Choosing N-representability conditions beyond P, Q and G: 6 electrons in 6 orbitals of V(O)H₂⁺

V(O)H₂⁺, trigonal planar at the metal. It lies in the yz plane. Bond lengths in Å: V–O 1.59; V–H4 1.68. We keep 6 electrons in 6 delocalized RHF/def2-SVP orbitals, named by their main parts, and freeze the other 26. Filled in the mean field: 1 = py(O) + σ(V–H4), 2 = πx(V–O), 3 = py(O) − σ(V–H4). Empty: 4 = sd(V) − σ*(V–H4), 5 = πx*(V–O), 6 = sd(V) + σ*(V–H4).

H = Σ h_pq E_pq + ½ Σ (pq|rs)(E_pq E_rs − δ_qr E_ps), where E_pq = a_p†a_q + b_p†b_q, and a and b annihilate up and down electrons. Our bounds are for this finite model, defined by these rounded integrals, with h_pq = h_qp, (pq|rs) = (qp|rs) = (rs|pq) and all others zero. Repulsion integrals under 8 were replaced by their mean field. All energies are in millihartree.
h11 = −2906, h22 = −3017, h33 = −2467, h44 = −2214, h55 = −2655, h66 = −1945, h13 = −277, h14 = 55, h16 = 43, h25 = 222, h34 = −214, h36 = 194, h46 = 215
(11|11) = 496, (11|22) = 490, (11|33) = 381, (11|44) = 342, (11|55) = 447, (11|66) = 335, (22|22) = 583, (22|33) = 343, (22|44) = 335, (22|55) = 493, (22|66) = 311, (33|33) = 429, (33|44) = 335, (33|55) = 364, (33|66) = 357, (44|44) = 426, (44|55) = 445, (44|66) = 341, (55|55) = 583, (55|66) = 365, (66|66) = 346
(12|12) = 19, (13|13) = 139, (14|14) = 32, (15|15) = 12, (16|16) = 58, (23|23) = 8, (24|24) = 8, (25|25) = 166, (34|34) = 45, (36|36) = 79, (45|45) = 15, (46|46) = 38, (56|56) = 8
(11|13) = 89, (11|14) = −10, (11|16) = −16, (11|25) = −59, (11|34) = 54, (11|36) = −55, (11|46) = −50, (22|13) = 120, (22|14) = −9, (22|16) = −15, (22|25) = −105, (22|34) = 64, (22|36) = −76, (22|46) = −31, (33|13) = −41, (33|16) = −29, (33|36) = 38, (33|46) = −70, (44|13) = −51, (44|14) = −61, (44|16) = 55, (44|25) = 95, (44|34) = 57, (44|36) = −31, (44|46) = −58, (55|13) = 14, (55|14) = −57, (55|16) = 49, (55|25) = 55, (55|34) = 82, (55|36) = −72, (55|46) = −62, (66|13) = −46, (66|14) = −23, (66|16) = 10, (66|25) = 44, (66|34) = 13, (66|36) = 21, (66|46) = −62
(12|23) = 10, (12|35) = −9, (13|14) = 24, (13|16) = −30, (13|25) = −105, (13|34) = 27, (13|36) = −61, (13|46) = 30, (14|16) = −37, (14|25) = −47, (14|34) = −26, (14|36) = 22, (14|46) = 15, (15|23) = −8, (16|25) = 65, (16|34) = 31, (16|36) = −30, (25|34) = 12, (25|36) = 10, (25|46) = −22, (34|36) = −50, (36|46) = −12

How cheaply can we bound the energy E of the lowest singlet to within 2? The variational 2-RDM (two-electron reduced density matrix) lower bound, or bootstrap, is a semidefinite program. Its unknowns are the one- and two-body moments (expectation values), and it minimizes ⟨H⟩ under conditions that the true state meets. The moments that it finds, the minimizer, need not be those of any state. They can be taken real, and averaged over spin rotations and the changes of orbitals' signs that leave H unchanged. We start with the sum rules ⟨N⟩ = 6, ⟨E_pq N⟩ = 6⟨E_pq⟩ and ⟨S²⟩ = 0, and with ⟨O†O⟩ ≥ 0 for every O that removes two electrons (the P condition), adds two (Q) or moves one (G). At each step we try further conditions, going on to larger ones, up to a limit, if none gains much. We shortlist them by their results, and from that list keep the cheapest that meets the target, or else the cheapest that gains at least half as much as the best.

For orbital 1, say, α1 = a1†a1, β1 = b1†b1, α1′ = 1 − α1, n1 = E11, m1 = 2 − n1, and s1 and d1 project on single and double occupation. A configuration lists the number of electrons in each orbital. The upper bound comes from a truncated configuration-interaction (CI) trial state, here multireference CISD (up to two electrons moved from 222000 or 202020), at −10848.70. Its main configurations, with their weights rounded down, are 222000 86.0%, 202020 5.2%, 220101 1.1%, 212010 1.1%, 112011 0.90%, 121101 0.77%. We build several such states with the help of full CI, which is affordable here, and pick one with a small error. Full CI also guides the search, by showing how much is left to gain. Numbers are computed in floating point unless they are called proved. Proved bounds are rounded outwards. Unproved energies and gains can be off by 1 in their last digit, as we round them so that they add up. Working uses the printed numbers, an expectation value given without working uses the unrounded moments, and a 0 may be a small number rounded.

Step 1. P, Q and G give −10856.79, which leaves a gap of 8.09. We show a few of the moments, rounded, in units of 10⁻⁴. We mostly pick ones that differ a lot from the trial state's, or that a test below depends on.
moment | meaning | trial state | minimizer
n4 | electrons in orbital 4 | 665 | 968
m1m2 | holes in orbital 1 times holes in πx(V–O) | 265 | 516
m1m3 | holes in orbital 1 times holes in orbital 3 | 172 | 668
m3n5 | holes in orbital 3 times electrons in πx*(V–O) | 88 | 556
E52 | an electron from πx(V–O) to πx*(V–O) | 895 | 734
E21E51 | electrons from orbital 1 to πx(V–O) and from orbital 1 to πx*(V–O) | 18 | −105
E61E52 | electrons from orbital 1 to orbital 6 and from πx(V–O) to πx*(V–O) | −1721 | −2455
Against the trial state, the minimizer changes the terms of H that move no electrons by +22.4. Among the others, it saves most on moving two electrons from orbital 1 and πx(V–O) to πx*(V–O) and orbital 6 (−9.5), then an electron from πx(V–O) to πx*(V–O) (−7.9), then an electron from orbital 1 to orbital 3 (−6.6).
With K = n4 + n5 + n6 electrons excited, ⟨K(K − 1)⟩/⟨K⟩ would be 1 for double excitations alone. It is 1.06 in the trial state and 1.70 in the minimizer, whose excitations come in larger bunches.

Erdahl's T1 condition is ⟨O†O + OO†⟩ ≥ 0 for any sum O of products of three annihilators. The three-body terms cancel. T2 is like T1, but for products of a creator followed by two annihilators. The negative eigenvalues of the whole T1 matrix, over spin orbitals, add up to −3644 in those units, with most weight on products of the orbitals 345 (8%), 126 (7%), 156 (6%) and 145 (5%). Those of T2 add up to −16138, led by 3†16 (3%), 1†25 (3%), 4†26 (3%) and 4†25 (3%).

To find the numbered tests, we scan thousands of simple inequalities at the minimizer, and pick a few that it breaks, favouring short ones with a large estimated gain. For contrast, we sometimes add one that it meets.

(1) This tests the amplitude for moving a pair from orbital 1 to πx*(V–O) with the T2 operators u = b1†a2a5, v = b5†a1a5 and w = b5†a1a2, writing (u,v) for ⟨u†v + vu†⟩.
(u,u) = ⟨β1′α2α5 + β1α2′α5′⟩ = ⟨α2′ − β1′α2′ + β1′α5 − α2′α5⟩ = 787 − 126 + 150 − 787 = 24
(v,v) = ⟨α1α5β5′ + α1′α5′β5⟩ = ⟨α5 − α1′α5 + α1′β5 − α5β5⟩ = 817 − 160 + 150 − 647 = 160
(w,w) = ⟨α1α2β5′ + α1′α2′β5⟩ = ⟨1 − α1′ − α2′ − β5 + α1′α2′ + α1′β5 + α2′β5⟩ = 10000 − 358 − 787 − 817 + 132 + 150 + 626 = 8946
(u,v) = ⟨−a2†b5†b1a1⟩ = 52
(u,w) = ⟨a5†b5†b1a1⟩ = −378
(v,w) = ⟨a5†a2 − a5†a2α1′ − a5†a2β5⟩ = 367 − (−79) − (−242) = 688
For O = 11u − 6v + w, (O,O) = 121(24) + 36(160) + 8946 − 132(52) + 22(−378) − 12(688) = −5826, which is impossible. The trial state gives 4621.

(2) An orbital that is empty or doubly occupied acts as a spin ½ (Anderson's pseudospin), which adding a pair flips. W = ¼[(n4 − 1)(n6 − 1) + (E46² + E64²)] is a product of the pseudospins of orbitals 4 and 6. It is ¼ or −¾ if neither is singly occupied, and otherwise 0. So W ≤ ¼(1 − s4).
⟨¼(1 − s4) − W⟩ = ⟨¼ n6 + ½ d4 − ¼ n4n6 − ½ E64²⟩ = ¼(681) + ½(246) − ¼(626) − ½(240) = 16.75, so it holds. The trial state gives 32.

T2′ extends T2 by letting each of its two squares add its own single annihilators, on any of the same orbitals, to O. Braces limit O to some orbitals. Three sets in braces give the orbitals for each of O's three factors. Doublet or quartet limits O to that spin.
A condition's cost is its number of Lagrange multipliers: one for an equation or inequality, and r(r + 1)/2 for each spin block with r rows, which makes 2034 for P, Q and G. Its least eigenvalue is that of its matrix at the current minimizer, in the moments' units, with a row for each distinct product of operators. Its gain is the rise in the bound when we add it and solve again.
To search for good orbitals for a type of condition, we estimate the gains of many choices, solve with up to three of the most promising, and list the best. Other candidates may just take the orbitals of a numbered test. In all we solve with 13 conditions, and list 7.
condition | cost | least eigenvalue | gain
(2) for every choice of orbitals | 30 | – | 0.00
T1 on {3,4,6} | 37 | −64 | 0.45
quartet T2 on {2,5}†{1,4,6}{3,4,6} | 78 | −102 | 1.24
(1) for every choice of orbitals | 120 | – | 0.12
T2 on {1,5}†{1,2}{2,5} | 126 | −38 | 0.13
T2′ on {4,6}†{6}{1,3} | 146 | −26 | 0.11
T1 on {4,6}{1,3,4}{1,3,6} | 181 | −101 | 2.48
We keep quartet T2 on {2,5}†{1,4,6}{3,4,6}, and the gap falls to 6.85.

Step 2.
moment | meaning | trial state | minimizer
n4 | electrons in orbital 4 | 665 | 956
m1n6 | holes in orbital 1 times electrons in orbital 6 | 356 | 646
m3n5 | holes in orbital 3 times electrons in πx*(V–O) | 88 | 602
E51² | a pair from orbital 1 to πx*(V–O) | −220 | −1039
E61E52 | electrons from orbital 1 to orbital 6 and from πx(V–O) to πx*(V–O) | −1721 | −2398
⟨K(K − 1)⟩/⟨K⟩ is 1.54, against 1.06 in the trial state.

The negative eigenvalues of T1 add up to −2348, led by 136 (8%), 245 (6%), 146 (6%) and 156 (5%). Those of T2 add up to −11117, led by 1†25 (4%), 3†16 (4%), 3†14 (3%) and 4†25 (3%).

(3) This tests the amplitude for moving an electron from orbital 4 to orbital 6 with the T1 operators u = a1a3a6 and v = a1a3a4.
(u,u) = ⟨α1α3α6 + α1′α3′α6′⟩ = ⟨α6 + α1′α3′ − α1′α6 − α3′α6⟩ = 317 + 112 − 199 − 236 = −6, which is already impossible
(v,v) = ⟨α1α3α4 + α1′α3′α4′⟩ = ⟨α4 + α1′α3′ − α1′α4 − α3′α4⟩ = 478 + 112 − 227 − 322 = 41
(u,v) = ⟨a6†a4 − a6†a4α1′ − a6†a4α3′⟩ = −263 − (−133) − (−157) = 27
For O = 2u − v, (O,O) = 4(−6) + 41 − 4(27) = −91, which is impossible. The trial state gives 0.6.

(4) This tests the amplitude for moving a pair from orbital 1 to πx*(V–O) with the T2 operators u = b1†a2a5, v = b2†a1a2 and w = b5†a1a2.
(u,u) = ⟨β1′α2α5 + β1α2′α5′⟩ = ⟨α2′ − β1′α2′ + β1′α5 − α2′α5⟩ = 32
(v,v) = ⟨α1α2β2′ + α1′α2′β2⟩ = ⟨β2′ + α1′α2′ − α1′β2′ − α2′β2′⟩ = 175
(w,w) = ⟨α1α2β5′ + α1′α2′β5⟩ = ⟨1 − α1′ − α2′ − β5 + α1′α2′ + α1′β5 + α2′β5⟩ = 8896
(u,v) = ⟨a5†b2†b1a1⟩ = −37
(u,w) = ⟨a5†b5†b1a1⟩ = −519
(v,w) = ⟨−b5†b2 + b5†b2α1′ + b5†b2α2′⟩ = −694
For O = 10u + 5v + w, (O,O) = 100(32) + 25(175) + 8896 + 100(−37) + 20(−519) + 10(−694) = −4549, which is impossible. The trial state gives 4479.

We can ask that a few orbitals have a positive reduced density matrix, with only the electron numbers and spins that the other orbitals can complete. Its higher moments are new unknowns, shared with any other condition on those orbitals. A density matrix has a row for each allowed state. Higher moments are chosen to make the least eigenvalue as large as possible, even where kept conditions share them.
We solve with 16 conditions, and list 9.
condition | cost | least eigenvalue | gain
(3) with any coefficients | 3 | −18 | 0.10
T1 on {1}{3}{4,6} | 13 | −18 | 0.10
T1 on {3,4,6} | 37 | −22 | 0.08
quartet T2 on {3,4,6}†{1,6}{3,6} | 45 | −38 | 0.21
density matrix of {1,2,5} | 105 | −6.3 | 0.21
(4) for every choice of orbitals | 120 | – | 0.12
T2 on {1,3,4,6}†{1}{4,6} | 172 | −29 | 0.20
T1 on {3,6}{1,3,4}{1,4,6} | 181 | −75 | 1.52
T1 on {4,6}{1,3,4}{1,3,6} | 181 | −70 | 1.46
We keep T1 on {3,6}{1,3,4}{1,4,6}, and the gap falls to 5.33.

Step 3.
moment | meaning | trial state | minimizer
n4 | electrons in orbital 4 | 665 | 866
m2n5 | holes in πx(V–O) times electrons in πx*(V–O) | 2634 | 2768
m3n5 | holes in orbital 3 times electrons in πx*(V–O) | 88 | 377
E51² | a pair from orbital 1 to πx*(V–O) | −220 | −918
E61E52 | electrons from orbital 1 to orbital 6 and from πx(V–O) to πx*(V–O) | −1721 | −2167
⟨K(K − 1)⟩/⟨K⟩ is 1.26, against 1.06 in the trial state.

The negative eigenvalues of T1 add up to −1323, led by 236 (9%), 145 (8%), 345 (6%) and 356 (6%). Those of T2 add up to −5985, led by 1†25 (5%), 2†25 (3%), 5†25 (3%) and 5†36 (3%).

(5) This tests the amplitude for moving an electron from πx(V–O) to πx*(V–O) with the T2 operators u = a1†a2a5, v = b2†b1a2, w = a3†a2a5 and x = b5†b1a2.
(u,u) = ⟨α1′α2α5 + α1α2′α5′⟩ = ⟨α2′ − α1′α2′ + α1′α5 − α2′α5⟩ = 37
(v,v) = ⟨β1α2β2′ + β1′α2′β2⟩ = ⟨β2′ + β1′α2′ − β1′β2′ − α2′β2′⟩ = 148
(w,w) = ⟨α2α3′α5 + α2′α3α5′⟩ = ⟨α2′ − α2′α3′ − α2′α5 + α3′α5⟩ = 54
(x,x) = ⟨β1α2β5′ + β1′α2′β5⟩ = ⟨1 − β1′ − α2′ − β5 + β1′α2′ + β1′β5 + α2′β5⟩ = 8914
(u,v) = ⟨−a5†b2†b1a1⟩ = 21
(u,w) = ⟨a3†a1α2′ − a3†a1α5⟩ = 2
(u,x) = ⟨−a5†b5†b1a1⟩ = 459
(v,w) = ⟨−a5†b2†b1a3⟩ = −32
(v,x) = ⟨−b5†b2 + b5†b2β1′ + b5†b2α2′⟩ = −705
(w,x) = ⟨−a5†b5†b1a3⟩ = −167
For O = 9u − 6v − 5w − x, (O,O) = 81(37) + 36(148) + 25(54) + 8914 − 108(21) − 90(2) − 18(459) + 60(−32) + 12(−705) + 10(−167) = −4171, which is impossible. The trial state gives 4725. Mixing in 4171/8896 ≈ 47% of the trial state would repair it, so alone it can close at most that much of the gap.

We solve with 33 conditions, and list 12. From a long list like this one we also drop some at random, but never the best of all.
condition | cost | least eigenvalue | gain
(5) alone | 1 | – | 0.10
(5) with any coefficients | 10 | −30 | 0.11
T2′ on {2,5} | 81 | −4.3 | 0.02
T2 on {1,2,3,5}†{2}{1,5} | 172 | −33 | 0.13
T1 on {4,6}{1,3,4}{1,3,6} | 181 | −9.8 | 0.09
T1 on {1,3}{1,4,6}{3,4,6} | 181 | −27 | 0.19
T1 on {1,3,4,6} | 220 | −28 | 0.23
T2′ on {1,2,5}†{2}{1,3,5} | 396 | −38 | 0.18
quartet T2 on {1,2,3,4,5}†{1,3,5}{2,3,5} | 465 | −55 | 0.26
T1 on {1,3,4,5,6} | 875 | −39 | 0.41
T2′ on {1,3,4,6}†{1,3}{4,6} | 956 | −14 | 0.18
T1 on {1,2,5}{1,3,5}{3,4,5,6} | 1126 | −76 | 0.94
The last addition has cut the gain of T1 on {4,6}{1,3,4}{1,3,6} from 1.46 to 0.09. We keep T1 on {1,2,5}{1,3,5}{3,4,5,6}, and the gap falls to 4.39.

Step 4.
moment | meaning | trial state | minimizer
m1 | holes in orbital 1 | 499 | 608
m3 | holes in orbital 3 | 746 | 904
n4 | electrons in orbital 4 | 665 | 843
E41 | an electron from orbital 1 to orbital 4 | −283 | −294
E61E52 | electrons from orbital 1 to orbital 6 and from πx(V–O) to πx*(V–O) | −1721 | −2037
Against the trial state, the minimizer changes the terms of H that move no electrons by +11.2. Among the others, it saves most on moving two electrons from orbital 1 and πx(V–O) to πx*(V–O) and orbital 6 (−4.1), then an electron from orbital 1 to orbital 4 (−2.1), then an electron from πx(V–O) to πx*(V–O) (−2.1).

The negative eigenvalues of T1 add up to −328, led by 144 (9%), 125 (8%), 156 (6%) and 145 (6%). Those of T2 add up to −2321, led by 4†25 (6%), 5†25 (6%), 2†25 (4%) and 1†23 (2%).

We solve with 21 conditions, and list 11.
condition | cost | least eigenvalue | gain
T1 on {1,2,3,5} | 220 | −9.4 | 0.05
T2 on {2,4,5}†{2,4}{4,5} | 276 | −14 | 0.01
T2′ on {2,5}†{2,5}{3,6} | 336 | −4.5 | 0.01
quartet T2 on {1,3,4,6}†{1,4,5,6}{3,4,5,6} | 820 | −12 | 0.19
T1 on {1,3,4,5,6} | 875 | −10 | 0.11
T2 on {1,2,3,4,5}†{1,2}{4,5,6} | 2295 | −22 | 0.03
all of T1 | 2695 | −41 | 0.70
quartet T2 on {1,2,3,4,5}†{1,3,4,5,6}{2,3,4,5,6} | 2850 | −34 | 0.37
T2′ on {1,2,3,4,5}†{2,3,5}{4,5,6} | 5573 | −54 | 0.46
T2 on {1,2,5}†{1,2,3,4,5,6}{1,2,3,4,5,6} | 6921 | −32 | 0.42
T2′ on {1,2,3,4,5,6}†{1,2,3}{1,3,4,5,6} | 16824 | −48 | 1.69
We keep T2′ on {1,2,3,4,5,6}†{1,2,3}{1,3,4,5,6}, and the gap falls to 2.70.

We stop here, as the conditions have grown too costly.

These four additions cost 18209, and fall short of the target. Leaving out each addition in turn would lose 0.00, 0.10, 0.03 and 1.69. For comparison, P, Q and G would leave 3.69 with all of T1 at a cost of 2695, or 1.68 with all of T2′ at a cost of 30201.

For the conditions that we kept, the Lagrange multipliers write H as a constant plus terms with nonnegative expectation values (a sum-of-squares certificate, too long to print). Rounding them and the trial state, checking in exact arithmetic and rounding the result outwards proves −10851.40 ≤ E ≤ −10848.69.
Evaluating the certificate in the trial state shows where the remaining gap is, rounded so as to add up: 0.08 in P, 0.41 in Q, 0.63 in G, 0.10 in T1 on {3,6}{1,3,4}{1,4,6}, 0.07 in T1 on {1,2,5}{1,3,5}{3,4,5,6} and 1.41 in T2′ on {1,2,3,4,5,6}†{1,2,3}{1,3,4,5,6}. The other condition has under 0.01. Full CI gives −10850.06, so 1.36 of the gap is the trial state's own error.